Heisenberg network of six spins with a mode that reaches three spins

With Pauli matrices X, Y, Z, and no cut-off on the quanta, whose energy is the unit,
H = h + a†a + gV(a + a†), g = 0.4,
h = 0.5(X₁X₂ + Y₁Y₂ + Z₁Z₂ + X₂X₃ + Y₂Y₃ + Z₂Z₃ + X₂X₅ + Y₂Y₅ + Z₂Z₅ + X₃X₄ + Y₃Y₄ + Z₃Z₄ + X₃X₆ + Y₃Y₆ + Z₃Z₆ + X₄X₅ + Y₄Y₅ + Z₄Z₅ + X₄X₆ + Y₄Y₆ + Z₄Z₆ + X₅X₆ + Y₅Y₆ + Z₅Z₆),
V = Z₂ + Z₃ + Z₄.
Enclose the lowest energy E.

Bounds are rounded outwards (lower ones down, upper ones up). Gaps come from the printed numbers.

h has the lowest level −5.5616. With |A|² = A†A, dropping |a + gV|² leaves h − 0.16V² ≥ −5.850, where
V² = 3 + 2(Z₂Z₃ + Z₂Z₄ + Z₃Z₄).
The bound ignores the commutators
C = [h, V] = −i(X₁Y₂ − Y₁X₂ − X₂Y₅ + Y₂X₅ − X₃Y₆ + Y₃X₆ − X₄Y₅ + Y₄X₅ − X₄Y₆ + Y₄X₆),
D = [V, C] = −2(X₁X₂ + Y₁Y₂ + X₂X₅ + Y₂Y₅ + X₃X₆ + Y₃Y₆ + X₄X₅ + Y₄Y₅ + X₄X₆ + Y₄Y₆),
C†C = 10 − 2(Z₁Z₂ − X₁X₅ − Y₁Y₅ − X₂X₄ − Y₂Y₄ + Z₂Z₅ − X₃X₄ − Y₃Y₄ + Z₃Z₆ + Z₄Z₅ + Z₄Z₆ − X₅X₆ − Y₅Y₆) − 2(X₁Y₂X₃Y₆ − X₁Y₂Y₃X₆ − Y₁X₂X₃Y₆ + Y₁X₂Y₃X₆ + X₁Y₂X₄Y₅ − X₁Y₂Y₄X₅ − Y₁X₂X₄Y₅ + Y₁X₂Y₄X₅ + X₁Y₂X₄Y₆ − X₁Y₂Y₄X₆ − Y₁X₂X₄Y₆ + Y₁X₂Y₄X₆ − X₂X₃Y₅Y₆ + X₂Y₃Y₅X₆ + Y₂X₃X₅Y₆ − Y₂Y₃X₅X₆ − X₂X₄Y₅Y₆ + X₂Y₄Y₅X₆ + Y₂X₄X₅Y₆ − Y₂Y₄X₅X₆ − X₃X₄Y₅Y₆ + X₃Y₄X₅Y₆ + Y₃X₄Y₅X₆ − Y₃Y₄X₅X₆).

Eigenstates have ⟨[H, Va]⟩ = ⟨(C − V)a − gV²⟩ = 0. Adding cg times this and its adjoint turns the square into |a + g(1 − c)V − gcC|², and leaves h − g²[(1 + c²)V² − c(1 − c)D + c²C†C]. Its lowest level, a lower bound on E for any c, is at least −5.788 at c = 0.05, −5.747 at 0.1, −5.727 at 0.15, −5.729 at 0.2 and −5.752 at 0.25 (near the best of eleven values tried, 20 ms in all). For c = 0.15 the operator is
h − 0.1636V² + 0.0204D − 0.0036C†C = −0.5268 + 0.4592(X₁X₂ + Y₁Y₂ + X₂X₅ + Y₂Y₅ + X₃X₆ + Y₃Y₆ + X₄X₅ + Y₄Y₅ + X₄X₆ + Y₄Y₆) + 0.5072(Z₁Z₂ + Z₂Z₅ + Z₃Z₆ + Z₄Z₅ + Z₄Z₆) − 0.0072(X₁X₅ + Y₁Y₅ + X₂X₄ + Y₂Y₄) + 0.5(X₂X₃ + Y₂Y₃ + Z₅Z₆) + 0.1728(Z₂Z₃ + Z₃Z₄) − 0.3272Z₂Z₄ + 0.4928(X₃X₄ + Y₃Y₄ + X₅X₆ + Y₅Y₆) + 0.0072(X₁Y₂X₃Y₆ − X₁Y₂Y₃X₆ − Y₁X₂X₃Y₆ + Y₁X₂Y₃X₆ + X₁Y₂X₄Y₅ − X₁Y₂Y₄X₅ − Y₁X₂X₄Y₅ + Y₁X₂Y₄X₅ + X₁Y₂X₄Y₆ − X₁Y₂Y₄X₆ − Y₁X₂X₄Y₆ + Y₁X₂Y₄X₆ − X₂X₃Y₅Y₆ + X₂Y₃Y₅X₆ + Y₂X₃X₅Y₆ − Y₂Y₃X₅X₆ − X₂X₄Y₅Y₆ + X₂Y₄Y₅X₆ + Y₂X₄X₅Y₆ − Y₂Y₄X₅X₆ − X₃X₄Y₅Y₆ + X₃Y₄X₅Y₆ + Y₃X₄Y₅X₆ − Y₃Y₄X₅X₆).

The adiabatic bound works with the coordinate q = (a + a†)/2 instead. The zero-point energy of an oscillator of frequency κ gives a†a ≥ (1 − κ²)q² − (1 − κ)/2, and what is left can be minimized at each q. The lowest level of h + 0.8qV is concave in q, so it lies above its chords, and its slope is at most 2.4 in size. At q = 0, ±0.2, …, ±1.4 it is at least −5.562, −5.584, −5.649, −5.751, −5.886, −6.053, −6.249, −6.476. With κ = 0.6 the worst piece is −5.562 − 0.11q + 0.64q² − 0.2, at q ≈ 0.086, so E ≥ −5.767. A finer and wider grid gives −5.718 at κ = 0.7, and a coherent state at q = 0 gives E ≤ −5.561.

Ritz gives −5.644 with 1 quantum, −5.6560 with 2 and −5.658133 with 4. From below, E ≥ x if every 64×64 pivot Fₙ = h + n − x − (n + 1)g²VFₙ₊₁⁻¹V is positive, where a completed square shows Fₙ ≥ n/2 for large n. With that and Ritz at 18 quanta, E is in [−5.6581751, −5.6581750] (0.1 s). Relative to the shift from h's level (≈ 0.0966) the gaps are 199% (square), 71% (commutator) and 62% (adiabatic).

uncertified means | h | V² | D | C†C
lowest level at c = 0 | −5.51 | 2.10 | 9.17 | 14.95
at c = 0.15 | −5.53 | 1.98 | 8.85 | 14.92
Ritz state, with ⟨a†a⟩ ≈ 0.055 | −5.48 | 1.81 | 8.42 | 15.76

As g varies, with the lower bounds on the left:
g | square | commutator (c) | adiabatic (κ) | E | coherent state
0.1 | −5.578 | −5.571 (0.15) | −5.572 (0.98) | [−5.567, −5.566] | −5.561
0.2 | −5.627 | −5.599 (0.15) | −5.598 (0.93) | [−5.584, −5.583] | −5.561
0.3 | −5.714 | −5.648 (0.15) | −5.648 (0.85) | [−5.613, −5.612] | −5.561
0.4 | −5.850 | −5.727 (0.15) | −5.718 (0.7) | [−5.659, −5.658] | −5.561
0.6 | −6.409 | −6.091 (0.2) | −6.042 (0.2) | [−5.880, −5.879] | −5.608
0.8 | −7.925 | −7.607 (0.1) | −7.901 (0.05) | [−7.449, −7.448] | −7.410